Free energy of the spin-1 Ising antiferromagnet in a field on the edge-decorated triangular lattice

The infinite edge-decorated triangular lattice has sites A, B, C and D in each cell (x,y). The bonds are A–B, A–B(−1,0), B–C, B–C(1,−1), B–D, B–D(0,−1) and their translates, where a bare letter means cell 0. Each site has a spin σ = +1, 0 or −1. The Boltzmann weight has a factor (2/3)^(σᵢσⱼ) for each bond and (3/2)^σᵢ for each site. Z sums these weights on a box of N sites with free boundaries. Bound p = lim (ln Z)/N, which is −βf per site.

Bounds are rounded outwards (lower ones down, upper ones up), and the gaps between them come from the printed numbers.

Give the states +, 0, − independent probabilities (3/5, 4/15, 2/15) on A, C and D; (3/22, 3/11, 13/22) on B. By Gibbs–Bogoliubov, p is at least any state's entropy plus its mean log weight, here 0.9299 − (7/22) ln(2/3) + (13/55) ln(3/2), so p ≥ 1.1547.

Order the sites by y, then x, then letter, and write the weight as a product of one factor W per site, which depends on that site and on a few earlier ones, its shield. Summing over the last site turns its W into a number R(shield), and so on backwards, so each site multiplies Z by between min R and max R. Moving a positive factor from some sites in one W to their translates in another leaves p unchanged, and can make R more even. Each site is numbered 0, and its shield 1, 2, … is the first k of its list, but always includes those before the semicolon, with which it interacts.
A: B(−1,0); C(1,−1), D(0,−1), D(−1,0), C(2,−1), D(1,−1)
B: A, C(1,−1), D(0,−1); D(−1,0), C(2,−1), D(1,−1)
C: B; D(−1,0), C(−1,0), D(−2,0), C(2,−1), D(1,−1)
D: B; C, D(−1,0), C(2,−1), D(1,−1), C(3,−1)

With nothing moved, only the sites that interact with site 0 matter.
A: W = (2/3)^(−σ₀ + σ₀σ₁), so R(+) = 3, R(0) = 3/2 + 1 + 2/3 = 19/6, R(−) = 9/4 + 1 + 4/9 = 133/36.
B: W = (2/3)^(−σ₀ + σ₀σ₁ + σ₀σ₂ + σ₀σ₃), so R(+++) = R(+−−) = R(00−) = R(0−0) = R(−+−) = R(−00) = R(−−+) = 0.444 + 1 + 2.250 = 3.694, R(++−) = R(+00) = R(+−+) = R(0+0) = R(00+) = R(−++) = 3 = 3.000, R(0−−) = R(−0−) = R(−−0) = 3.375 + 1 + 0.296 = 4.671, R(−−−) = 5.0625 + 1 + 0.1975 = 6.260, and otherwise R = 3.167.
C: W = (2/3)^(−σ₀ + σ₀σ₁), so R(+) = 3, R(0) = 3/2 + 1 + 2/3 = 19/6, R(−) = 9/4 + 1 + 4/9 = 133/36.
D: W = (2/3)^(−σ₀ + σ₀σ₁), so R(+) = 3, R(0) = 3/2 + 1 + 2/3 = 19/6, R(−) = 9/4 + 1 + 4/9 = 133/36.
Hence, rounding outwards, 3 × 3.000 × 3 × 3 ≤ e^(4p) ≤ 133/36 × 6.261 × 133/36 × 133/36, and 1.098 ≤ p ≤ 1.439.

At k = 1, move factors from 1 of C to 0 of B; 1 of D to 0 of B and 1 of A to 0 of B.
A: W = (2/3)^(−σ₀ + σ₀σ₁) · (9/8)^σ₁, so R(+) = 3×9/8 = 27/8, R(0) = 3/2 + 1 + 2/3 = 19/6, R(−) = 2 + 8/9 + 32/81 = 266/81.
B: W = (2/3)^(−σ₀ + σ₀σ₁ + σ₀σ₂ + σ₀σ₃) · (17/16)^(2σ₀²) · (8/9)^(3σ₀). The 27 sums run from R(+0−) = 1.189 + 1 + 1.072 = 3.261 to R(−−−) = 4.0139 + 1 + 0.3175 ≈ 5.331.
C: W = (2/3)^(−σ₀ + σ₀σ₁) · (16/17)^(σ₁²) · (9/8)^σ₁, so R(+) = 3×1.0588 ≈ 3.176, R(0) = 1.500 + 1 + 0.667 = 3.167, R(−) = 1.882 + 0.837 + 0.372 = 3.091.
D: W = (2/3)^(−σ₀ + σ₀σ₁) · (16/17)^(σ₁²) · (9/8)^σ₁, so R(+) = 3×1.0588 ≈ 3.176, R(0) = 1.500 + 1 + 0.667 = 3.167, R(−) = 1.882 + 0.837 + 0.372 = 3.091.
Hence, rounding outwards, 19/6 × 3.260 × 3.090 × 3.090 ≤ e^(4p) ≤ 27/8 × 5.332 × 3.177 × 3.177, and 1.147 ≤ p ≤ 1.301.

At k = 2, move factors from 2 of B to 0 of C; 3 of B to 0 of D; 1 of D to 0 of B; 1,2 of B to 0,2 of A; 2,3 of B to 0,2 of C; 1 of A to 0 of B and 1 of C to 0 of B.
A: W = (2/3)^(−σ₀ + σ₀σ₁) · (10/9)^(σ₀σ₂) · (8/7)^σ₁, so R(++) = R(+−) = 1.2698 + 1.1429 + 1.0286 ≈ 3.441, R(+0) = 3.429, R(0+) = 3.267, R(00) = 3.167, R(0−) = 3.091, R(−+) = 3.413, R(−0) = 3.233, R(−−) = 1.772 + 0.875 + 0.432 = 3.079.
B: W = (2/3)^(−σ₀ + σ₀σ₁ + σ₀σ₂ + σ₀σ₃) · (18/19)^(σ₂²) · (6/7)^(σ₃²) · (17/16)^(σ₀²) · (9/10)^(σ₁σ₂ + σ₂σ₃) · (7/8)^(2σ₀) · (8/9)^σ₀. The 27 sums run from R(++−) = 0.587 + 0.812 + 1.268 = 2.667 to R(−0−) = 2.0918 + 0.8571 + 0.3965 ≈ 3.345.
C: W = (2/3)^(−σ₀ + σ₀σ₁) · (19/18)^(σ₀²) · (10/9)^(σ₀σ₂) · (8/7)^σ₁, so R(++) = R(+−) = 1.340 + 1.143 + 1.086 = 3.569, R(+0) = 3.556, R(0+) = 3.393, R(00) = 3.287, R(0−) = 3.207, R(−+) = 3.553, R(−0) = 3.364, R(−−) = 1.870 + 0.875 + 0.456 = 3.201.
D: W = (2/3)^(−σ₀ + σ₀σ₁) · (7/6)^(σ₀²) · (16/17)^(σ₁²) · (9/8)^σ₁, so R(++) = R(+0) = R(+−) = 2×1.235 + 1.059 = 3.529, R(0+) = R(00) = R(0−) = 1.750 + 1 + 0.778 = 3.528, R(−+) = R(−0) = R(−−) = 2.19608 + 0.83660 + 0.43379 ≈ 3.466.
Hence, rounding outwards, 3.078 × 2.666 × 3.201 × 3.466 ≤ e^(4p) ≤ 3.442 × 3.346 × 3.569 × 3.530, and 1.127 ≤ p ≤ 1.245.

Next, arbitrary moved factors are optimized for each side separately, the lower one by a local search. The upper bound is then the Markov entropy decomposition, which replaces the entropy per site by that of a site given its shield. Gaps are relative to Δ = p − 1.0986, the gain over uniformly random states, which is 0.0993 at the midpoint of the best bounds.
k | shield states | p ≥ | p ≤ | gap/Δ | time
1 | 36 | 1.176 | 1.243 | 67% | 0.2 s
2 | 54 | 1.182 | 1.221 | 39% | 0.2 s
3 | 108 | 1.190 | 1.208 | 18% | 0.3 s
4 | 324 | 1.192 | 1.204 | 12% | 0.4 s
5 | 972 | 1.1941 | 1.2022 | 8.2% | 2 s
6 | 2,916 | 1.1971 | 1.1986 | 1.5% | 17 s

The Bethe approximation, 1.1976, is not excluded by the bounds. At k = 4, the upper bound is 1.439 with nothing moved, 1.243 with one-site factors, 1.205 with pairs and 1.204 with triples, as with all factors.

The local distribution that attains the k = 6 upper bound has, uncertified, ⟨σᵢσⱼ⟩ = −0.247 and ⟨σᵢ⟩ = 0.197, against −0.212 and 0.236 in the product state. With the weight (3/2)^(σᵢ) changed to w^(σᵢ), the bounds on p are these.
w | product state ≥ | k = 4 ≥ | k = 4 ≤
8/7 | 1.106 | 1.153 | 1.169
5/4 | 1.118 | 1.162 | 1.177
4/3 | 1.129 | 1.171 | 1.185
3/2 | 1.154 | 1.192 | 1.204
5/3 | 1.182 | 1.216 | 1.227
2 | 1.238 | 1.2679 | 1.2760
3 | 1.397 | 1.4195 | 1.4243